Completing the square for H₆⁵⁺ as a piece of the simple cubic lattice

Nuclei 1–6, each of charge 1, are fixed at (0,1,0), (1,0,0), (1,1,0), (1,1,1), (1,2,1) and (2,1,1). An electron in ℝ³, at distances r₁, …, r₆ from them, has H = −½Δ − 1/r₁ − … − 1/r₆ in atomic units. We bound its ground energy E from below by an inequality that holds point by point.

Bounds are rounded outwards (lower ones down, upper ones up). Gaps, and the percentages of them closed, come from the printed numbers.

For any real vector field F, ‖∇ψ + Fψ‖² ≥ 0 shows that E is at least the infimum of W = V + ½div F − ½|F|², V being H's potential. With unit vectors uᵢ pointing away from the nuclei, div uᵢ = 2/rᵢ. So F = u₁ + u₂ + u₃ + u₄ + u₅ + u₆ cancels V exactly, but reaches |F| = 6 far away and proves only E ≥ −18.

The point group C₂h makes the sites within {1,2,5,6} and {3,4} equivalent. The distances are
site | to 1 | to 2 | to 3 | to 4 | to 5 | to 6
1 | 0 | 1.41 | 1 | 1.41 | 1.73 | 2.24
3 | 1 | 1 | 0 | 1 | 1.41 | 1.41

Keep those cusps but let F = Σ fᵢuᵢ weaken with tᵢ = rᵢ/(rᵢ + 1.2). Then V + ½div F = Σ [(fᵢ − Zᵢ)/rᵢ + ½uᵢ·∇fᵢ], Zᵢ being the charges. Tuning the coefficients, and then searching among round ones nearby, gives
f₁ = 1 − 2.1t₁ − 3.1t₁² + 0.3t₁t₂ + 0.6t₁t₃ + 0.1t₁t₄ + 0.4t₁t₅ + t₁t₆,
f₃ = 1 − 1.1t₃ − 0.3t₃² + 1.4t₃(t₁+t₂) + 2.1t₃t₄ + 0.3t₃(t₅+t₆),
and the others by symmetry. Far away every t is 1, so Σ fᵢ = 4×(−1.8) + 2×5.1 = 3 and W = −4.5. At some nearer points, in floating point, with W from the two rounded columns before it:
point | all tᵢ | all fᵢ | V + ½div F | ½F² | W
centroid | 0.48 0.48 0.29 0.29 0.48 0.48 | −0.24 −0.24 1.31 1.31 −0.24 −0.24 | −4.906 | 0.000 | −4.906
midway 1–3 | 0.29 0.48 0.29 0.48 0.56 0.60 | 0.46 −0.20 1.37 1.59 −0.51 −0.79 | −4.182 | 0.460 | −4.642
midway 1–2 | 0.37 0.37 0.37 0.51 0.61 0.61 | 0.25 0.25 1.46 1.74 −0.80 −0.80 | −3.869 | 0.960 | −4.829
midway 1–4 | 0.37 0.51 0.37 0.37 0.51 0.57 | 0.23 −0.29 1.41 1.49 −0.30 −0.64 | −4.317 | 0.593 | −4.910
midway 1–5 | 0.42 0.58 0.42 0.42 0.42 0.58 | 0.08 −0.64 1.57 1.57 0.08 −0.64 | −3.887 | 1.075 | −4.962
At a nucleus W stays finite, but can depend on the direction of approach: −4.20 ± 0.44 at 1 and −4.75 ± 0.19 at 3. The lowest value that a search finds is −5.012, at the distances 1.1, 1.1, 0.23, 1.2, 1.5, 1.5 from the nuclei. Points prove nothing between them, so interval arithmetic covers space, up to symmetry, with about 100000 boxes, and proves W ≥ −5.02 in all of them and beyond. Hence E ≥ −5.02.

W is concave in the coefficients, so tuning them is a convex problem. The proved floors below come from unrounded coefficients, tuned with a penalty on their size and a margin far away to spare boxes; the last column is the optimum without those, on sample points and uncertified. If ten million boxes give no proof, the penalty is raised, and the table counts only the last try. Gaps are measured from the top of −4.8547 ≤ E ≤ −4.8522, which 13 Sturmian shells give in 1.6 s.
terms in fᵢ | coefficients | E ≥ | gap/(−E) | boxes | time | optimum
tᵢ | 2 | −6.93 | 43% | 2000 | 0.2 s | −6.91
up to tᵢ² | 4 | −6.43 | 33% | 8000 | 0.2 s | −6.38
up to tᵢ⁴ | 8 | −5.49 | 13% | 100000 | 0.5 s | −5.44
up to tᵢ², tᵢtⱼ | 12 | −4.98 | 2.6% | 700000 | 3.5 s | −4.97
up to tᵢ³, tᵢtⱼ | 14 | −4.941 | 1.8% | 2000000 | 11 s | −4.936
up to tᵢ⁴, tᵢtⱼ, tᵢ²tⱼ, tᵢtⱼ² | 32 | −4.9 | 0.99% | 2000000 | 10 s | −4.870

From the optimum −6.38, two more powers of tᵢ close 62% of the gap, and the products tᵢtⱼ instead close 92%. Leaving out one product and its symmetric partners lowers the optimum −4.97 to −5.00 for t₁t₃ (1 apart), but widens the fourth row's optimal gap by under a fifth for t₁t₂ (1.41 apart), t₁t₄ (1.41 apart), t₁t₅ (1.73 apart), t₁t₆ (2.24 apart) or t₃t₄ (1 apart).